Delsarte–Yudin bounds for 47 pure states on ℂP² with the exponential repulsion exp(−6r)

N = 47 pure states of a system with 3 levels act as classical particles. Unit vectors x and y have the distance r = √(1 − |⟨x,y⟩|²). The energy E sums exp(−6r) over all 1081 pairs, and E₀ is its minimum.

Bounds are rounded outwards (lower ones down, upper ones up). Gaps come from the printed bounds, and shares of the gap are rounded so that they add up.

Write exp(−6r) as f(t), with t = |⟨x,y⟩|². The zonal polynomials of ℂP² are P₁ = (3t − 1)/2, P₂ = (10t² − 8t + 1)/3, P₃ = (35t³ − 45t² + 15t − 1)/4, P₄ = (126t⁴ − 224t³ + 126t² − 24t + 1)/5, P₅ = (462t⁵ − 1050t⁴ + 840t³ − 280t² + 35t − 1)/6, … By the addition theorem, each structure factor S_k = 1 + (2/47) Σ_pairs P_k(t) is a sum of squares. For h = Σ c_k P_k,
E = 1104.5 c₀ − 23.5 h(1) + Σ_pairs (f − h) + 23.5 Σ_(k≥1) c_k S_k,
so E₀ ≥ 1104.5 c₀ − 23.5 h(1) if h ≤ f and c₁, c₂, … ≥ 0.

Where should h touch f? The uniform moments are ⟨t^j⟩ = 1/3, 1/6, 1/10, 1/15, 1/21, … If S₁ to S_m vanished, a particle's 46 partners would have Σ t^j = 47⟨t^j⟩ − 1 = 44/3, 41/6, 37/10, 32/15, 26/21, … up to j = m. Rule m, the Gauss or Radau quadrature for these sums, puts w partners at each root t of a polynomial. As f's derivatives are nonnegative, its Hermite interpolant there is an h ≤ f. Each has c_k ≥ 0, and proves E₀ ≥ 23.5 Σ w f. The last column is the rule's own 1 + Σ w P_(m+1)(t), which no real configuration can make negative. All entries are calculated from the unrounded t and w.
m | polynomial | t (w) | f(t) | lower bound | S_(m+1)
1 | 69t − 22 | 0.319 (46) | 0.007070 | 7.64 | −7.2
2 | t(88t − 41) | 0 (14.52), 0.466 (31.48) | 0.002479, 0.01246 | 10.06 | −4.5
3 | 380t² − 268t + 29 | 0.133 (26.55), 0.572 (19.45) | 0.003753, 0.01972 | 11.355 | −1.1
4 | t(145t² − 115t + 17) | 0 (5.07), 0.197 (24.38), 0.597 (16.55) | 0.002479, 0.004616, 0.02213 | 11.5479 | 1.5
At m = 5, 385t³ − 135t² − 75t + 13 has a root outside (0, 1). Rule 4 has S₆ = 3.3, S₇ = −1.4, S₈ = 1.3, S₉ = 1.2, S₁₀ = 1.4.

For an explicit h of degree 4, round the nodes to 0, 0.2, 0.2, 0.6, 0.6 (doubled where h is tangent). Calculated unrounded and shown to 7 decimals, f's divided differences are
order 0: 0.0024788, 0.0046702, 0.0046702, 0.0224889, 0.0224889
order 1: 0.010957, 0.0156642, 0.0445469, 0.1066742
order 2: 0.0235358, 0.0722068, 0.1553184
order 3: 0.0811182, 0.2077791
order 4: 0.2111015
h = 0.0024788 + 0.010957t + 0.0235358t(t − 0.2) + 0.0811182t(t − 0.2)² + 0.2111015t(t − 0.2)²(t − 0.6)
= 0.0024788 + 0.0044281t + 0.0501969t² − 0.1299833t³ + 0.2111015t⁴
= 0.0133961 + 0.0420662 P₁ + 0.0463475 P₂ + 0.0280352 P₃ + 0.008377 P₄.
Here f − h = t(t − 0.2)²(t − 0.6)² f⁽⁵⁾(ξ)/120 ≥ 0, h(1) = 0.138222 and E₀ ≥ 11.547.

Rule 4 violates S₇ ≥ 0. Linear programs go further, with h ≤ f proved in interval arithmetic.
degree | k > 4 held at S_k ≈ 0 | nearest shells t (w) with w ≥ 0.01, uncertified | lower bound | next S_k ≤ −0.002 (k ≤ 18) | seconds
7 | 7 | 0.038 (8.62), 0.221 (21.33), 0.6 (16.05) | 11.5633 | S₈ = −0.12 | 0.03
8 | 7, 8 | 0.055 (8.06), 0.225 (20.48), 0.601 (15.99) | 11.5647 | – | 0.06

The best of 1000 numerical descents has, numerically, 28 kinds of site, with t from 0.0002 to 0.684. Its verified energy gives 11.5647 ≤ E₀ ≤ 11.6274. Random positions average 16.992, so the correlation energy (the amount that the upper bound saves) is 5.365. Relative to the correlation energy, the gap is 74% at degree 1, 29% at 2, 5.1% at 3, 1.5% at 4, 1.2% at 7 and 1.2% at 8.

Of the remaining gap of 0.0627, Σ (f − h) supplies 53.9% (all shares are uncertified, and from unrounded values). Here the trial's pairs are assigned to the relaxed optimum's nearest shell in t:
r | partners, relaxed | partners, trial | share of gap
0.632 | 16.0 | 16.3 | 45.2%
0.880 | 20.5 | 17.06 | 8.1%
0.972 | 8.06 | 11.11 | 0.5%
1.000 | 1.46 | 1.53 | 0.1%
The S_k supply 46.1%. Forbidding P_k at degree 8 adds the last column to the relative gap. A 0 means zero within the solvers' tolerance.
k | c_k | relaxed S_k | trial S_k | share of gap | loss
1 | 0.0420 | 0 | 4.1×10⁻⁵ | 0.1% | 150%
2 | 0.0462 | 0 | 0.00032 | 0.6% | 64%
3 | 0.0279 | 0 | 0.0034 | 3.6% | 26%
4 | 0.00847 | 0 | 0.031 | 9.7% | 3.0%
5 | 0 | 1.8 | 2.2 | 0% | 0
6 | 0 | 2.5 | 1.5 | 0% | 0
7 | 0.00101 | 0 | 0.57 | 21.6% | 0.31%
8 | 0.000495 | 0 | 0.57 | 10.5% | 0.026%

No slack term can exceed the gap, so a ground state has every r ≥ 0.3 (by interval bounds on the last f − h; the trial's least is 0.562) and S₁ ≤ 0.0627/(23.5c₁) ≤ 0.064.